3-state Potts model on the Shastry–Sutherland lattice, with J₁, J₂, J₄, J₅ and J₆

The infinite Shastry–Sutherland lattice has sites (1,−2), (−2,−1), (2,1), (−1,2), repeated with periods (6,0) and (0,6), with metric R² = x² + y². Each site has one of 3 colours s, and H = Σ J δ(sᵢ, sⱼ), counting each pair once, with couplings labelled by symmetry class.

class | R² | example | pairs per site
1 | 8 | (4,−1) to (2,1) | 1/2
2 | 10 | (2,1) to (−1,2) | 2
4 | 32 | (1,−2) to (5,2) | 1/2
5 | 34 | (1,−2) to (−4,1) | 2
6 | 36 | (−4,1) to (2,1) | 2

Bound the ground-state energy per site, E₀, for (J₁, J₂, J₄, J₅, J₆) = (−4, 3, 2, −1, 1), (12, 3, 2, −4, 3) and (3, 1, −2, −2, 2).

With spatial averages P = ⟨δ(sᵢ, sⱼ)⟩, the energy per site is E = (1/2)J₁P₁ + 2J₂P₂ + (1/2)J₄P₄ + 2J₅P₅ + 2J₆P₆. An inequality that holds in every state of a small cluster can be averaged over all the cluster's symmetry images. That makes it a linear constraint on these moments in any configuration, periodic or not. Below, a, b, c, … are the values on a cluster's sites, in order, and brackets give the classes of their pairs. Each step adds a constraint that the last optimum violates, and minimizes E again. The steps were picked from a wider search, with the final certificate known.

For (−4, 3, 2, −1, 1), E = −2P₁ + 6P₂ + P₄ − 2P₅ + 2P₆. Term by term, E ≥ −4 at the moments (P₁, P₂, P₄, P₅, P₆) = (1, 0, 0, 1, 0).
On the triangle a (4,−1), b (2,1), c (−1,2) [ab in class 1; bc in 2; ac in 5], weights −1, 1, 1 give ⟨Σ N²⟩ = 3 − 2P₁ + 2P₂ − 2P₅ ≥ 1, or L₁ = 1 − P₁ + P₂ − P₅ ≥ 0. Here N is the total weight of the sites of one colour, and 3 integers with a given sum have the least Σ N² when as equal as possible. It was −1 at the last optimum; now linear programming gives E ≥ −2 at (1, 0, 0, 0, 0).
On the 4-site cluster a (1,−2), b (−4,1), c (2,1), d (1,4) [ac, cd in 2; ab, bd in 5; ad, bc in 6], unit weights give ⟨Σ N²⟩ = 4 + 4P₂ + 4P₅ + 4P₆ ≥ 4+1+1, or L₂ = −1 + 2P₂ + 2P₅ + 2P₆ ≥ 0. It was −1, but (1/2, 0, 0, 1/2, 0) still reaches −2.
On the rhombus a (1,−2), b (4,−1), c (2,1), d (5,2) [bc in 1; ab, ac, bd, cd in 2; ad in 4], unit weights give ⟨Σ N²⟩ = 4 + 2P₁ + 8P₂ + 2P₄ ≥ 4+1+1, or L₃ = −1 + P₁ + 4P₂ + P₄ ≥ 0. It was −1/2; now E ≥ −5/3 at (2/3, 1/12, 0, 5/12, 0).
On (1,−2), (−1,2), (1,4) [bc in 1; ab in a further class 3, with R² = 20; ac in 6], weights 1, −1, 1 give ⟨Σ N²⟩ = 3 − 2P₁ + 2P₆ − 2P₃ ≥ 1, or 1 − P₁ + P₆ − P₃ ≥ 0. On a (1,−2), b (2,1), c (−1,2), d (5,2) [ab, bc, bd in 2; ac in 3; ad in 4; cd in 6], unit weights give ⟨Σ N²⟩ = 4 + 6P₂ + 2P₄ + 2P₆ + 2P₃ ≥ 4+1+1, or −1 + 3P₂ + P₄ + P₆ + P₃ ≥ 0. Adding these two cancels P₃ and leaves L₄ = −P₁ + 3P₂ + P₄ + 2P₆ ≥ 0. It was −5/12; now E ≥ −3/2 at (1/2, 0, 1/2, 1/2, 0).
The certificate is E + 3/2 = (11/5)L₁ + (1/10)L₂ + (3/5)L₃ + (2/5)L₄ + P₆, in which no term is negative. From above, a search of periodic cells suggests colour 1 where x − y ≡ 0, 1, 8 mod 9; colour 2 for 5, 6, 7; otherwise colour 3 (12-site cell). Per cell 3 of 6, 0 of 24, 3 of 6, 12 of 24 and 0 of 24 pairs are alike, which matches the optimum, so E₀ = −3/2.
Relative to the ordering energy (a uniformly random configuration’s energy minus this one’s), 5/3 + 3/2 = 19/6, the gap went 79%, 16%, 16%, 5.3%, 0, and dropping one constraint reopens it to 47% (L₁), 16% (L₃) or 5.3% (L₄). Dropping just L₂ costs nothing. As P₅ = 1/2 − (2/5)L₁ + (3/10)L₂ − (1/5)L₃ + (1/5)L₄ − P₆, any configuration within ε of E₀ has 1/2 − ε ≤ P₅ ≤ 1/2 + 3ε.

For (12, 3, 2, −4, 3), E = 6P₁ + 6P₂ + P₄ − 8P₅ + 6P₆. With L₁ to L₄, E ≥ −7 at (0, 0, 1, 1, 0).
On (1,−2), (−4,1), (1,4) [ab, bc in 5; ac in 6], weights 1, −1, 1 give ⟨Σ N²⟩ = 3 − 4P₅ + 2P₆ ≥ 1, or L₅ = 1 − 2P₅ + P₆ ≥ 0. It was −1; now E ≥ −3 at (0, 0, 1, 1/2, 0).
On a (−4,1), b (2,1), c (−1,2), d (1,4) [cd in 1; ac, bc, bd in 2; ad in 5; ab in 6], unit weights give ⟨Σ N²⟩ = 4 + 2P₁ + 6P₂ + 2P₅ + 2P₆ ≥ 4+1+1, or L₆ = −1 + P₁ + 3P₂ + P₅ + P₆ ≥ 0. It was −1/2; now E ≥ −8/3 at (0, 1/6, 1/3, 1/2, 0).
On a (−2,−1), b (4,−1), c (−4,1), d (2,1), e (−1,2), f (1,4), with [ab] for δ(a, b), add these lines, whose means follow the arrows:
  [ac] + [bd] + [ef] → 3P₁
  [ce] + [df] → 2P₂
  −([af] + [be] + [bf]) → −3P₅
  [ab] + [cd] → 2P₆
Over 3⁶ states the least sum is −1, so L₇ = 1 + 3P₁ + 2P₂ − 3P₅ + 2P₆ ≥ 0. It was −1/6; now E ≥ −5/2 at (0, 1/4, 0, 1/2, 0).
The certificate is E + 5/2 = L₃ + (5/2)L₅ + L₇ + 2P₁ + (3/2)P₆. Take colour 1 at (5,−4), (−2,−1), (2,1), (7,4); colour 2 at (1,−2), (−1,2), (4,5), (−4,7); otherwise colour 3, with periods (12,0), (0,12) (16-site cell). Per cell 0 of 8, 8 of 32, 0 of 8, 16 of 32 and 0 of 32 pairs are alike, which matches the optimum, so E₀ = −5/2.
Relative to the ordering energy, 11/3 + 5/2 = 37/6, the gap went 73%, 8.1%, 2.7%, 0, and dropping one constraint reopens it to 4.1% (L₃), 13% (L₅) or 2.7% (L₇). For general couplings the multipliers are J₄/2 on L₃, (3J₄ − 3J₂ − 2J₅)/2 on L₅, J₂ − J₄ on L₇, (J₁ − 6J₂ + 5J₄)/2 on P₁ and (J₄ + 2J₅ + 4J₆ − J₂)/2 on P₆. Varying J₂ alone, the proof holds for 2 ≤ J₂ ≤ 11/3.

For (3, 1, −2, −2, 2), E = (3/2)P₁ + 2P₂ − P₄ − 4P₅ + 4P₆. With L₁ to L₇, E ≥ −73/28 at (1/14, 1/7, 1, 1/2, 0).
On a (1,−2), b (2,1), c (−1,2), d (5,2), e (1,4) [ce in 1; ab, bc, bd, be in 2; ac, de in 3; ad in 4; ae, cd in 6], weights 2, 1, 1, −1, 2 give ⟨Σ N²⟩ = 11 + 4P₁ + 8P₂ − 4P₄ + 6P₆ ≥ 4+4+1, or L₈ = 1 + 2P₁ + 4P₂ − 2P₄ + 3P₆ ≥ 0. It was −2/7; now E ≥ −5/2 at (0, 1/4, 1, 1/2, 0).
On a (−1,−4), b (5,−4), c (1,−2), d (7,−2), e (4,−1), f (2,1), g (−1,2), k (5,2), l (1,4), m (7,4), add:
  [ac] + [bd] + [gl] + [km] → 4P₁
  [be] + [de] + [fg] + [fl] → 4P₂
  −2[ck] → −2P₄
  −([ae] + [af] + [bf] + [df] + [eg] + [el] + [em] + [fm]) → −8P₅
  [ab] + [ag] + [bk] + [cd] + [cl] + [dm] + [gk] + [lm] → 8P₆
Over 3¹⁰ states the least sum is −4, so L₉ = 2 + 2P₁ + 2P₂ − P₄ − 4P₅ + 4P₆ ≥ 0. It was −1/2; now E ≥ −9/4 at (1/2, 0, 1, 1/2, 0).
On a (2,−5), b (−1,−4), c (−5,−2), d (1,−2), e (−2,−1), f (4,−1), g (−4,1), k (2,1), l (−1,2), m (5,2), o (1,4), p (−2,5), add:
  5([bd] + [eg] + [fk] + [lo]) → 20P₁
  10([de] + [dk] + [el] + [kl]) + 3([be] + [df] + [gl] + [ko]) → 52P₂
  −5([ae] + [cl] + [dm] + [kp]) → −20P₄
  −3([bk] + [dg] + [eo] + [fl]) − 4([bf] + [bg] + [fo] + [go]) → −28P₅
  5([ak] + [bl] + [cd] + [do] + [ef] + [ep] + [gk] + [lm]) → 40P₆
Over 3¹² states the least sum is −16, so L₁₀ = 4 + 5P₁ + 13P₂ − 5P₄ − 7P₅ + 10P₆ ≥ 0. It was −2; now E ≥ −17/8 at (1/4, 1/4, 1, 1/2, 0).
On a cluster of 9 sites, optimized weights (not listed), checked on all 3⁹ states, give L₁₁ = 14 + 15P₁ + 27P₂ − 15P₄ − 24P₅ + 50P₆ ≥ 0. It was −5/2; now E ≥ −2757/1328 at (101/664, 151/664, 1, 93/166, 10/83).
On the sites of L₉, add:
  4([ac] + [km]) + 2([bd] + [gl]) → 12P₁
  2([be] + [de] + [fg] + [fl]) − ([ce] + [cf] + [ek] + [fk]) → 4P₂
  −6[ck] → −6P₄
  −4([ae] + [af] + [bf] + [df] + [eg] + [el] + [em] + [fm]) → −32P₅
  4([ab] + [ag] + [dm] + [lm]) + 2([bk] + [cd] + [cl] + [gk]) → 24P₆
Over 3¹⁰ states the least sum is −18, so L₁₂ = 9 + 6P₁ + 2P₂ − 3P₄ − 16P₅ + 12P₆ ≥ 0. It was −25/166; now E ≥ −813/392 at (29/196, 39/196, 44/49, 27/49, 5/49).
The certificate is E + 813/392 = (29/49)L₅ + (899/1960)L₉ + (19/490)L₁₀ + (1/49)L₁₁ + (27/1960)L₁₂. Take colour 1 where x + 2y ≡ 0, 2, 7 mod 9; colour 2 for 4, 6, 8; otherwise colour 3 (12-site cell). Per cell 0 of 6, 6 of 24, 3 of 6, 12 of 24 and 0 of 24 pairs are alike, and the moments are (0, 1/4, 1/2, 1/2, 0), so −813/392 ≤ E₀ ≤ −2. The gap, (19/490)·(5/4) + (1/49)·(5/4) = 29/392, comes from L₁₀ = 5/4 and L₁₁ = 5/4. The search did not close it.
Relative to the ordering energy, 5/6 + 2 = 17/6, the gap went 21%, 18%, 8.8%, 4.4%, 2.7%, 2.6%, and dropping one constraint widens it to 8.1% (L₅), 4.0% (L₉), 4.6% (L₁₀), 4.4% (L₁₁) or 2.7% (L₁₂). The simpler choice of colour 1 where 3x + y ≡ 1, 11 mod 12; otherwise colour 2 (8-site cell) has moments (0, 1/2, 0, 1/2, 0), so the certificate's nonzero terms are L₉ = 1, L₁₀ = 7, L₁₁ = 31/2 and L₁₂ = 2, and it lies (899/1960)·1 + (19/490)·7 + (1/49)·(31/2) + (27/1960)·2 = 421/392 above the lower bound.

The searches whose results were kept took 0.7 s.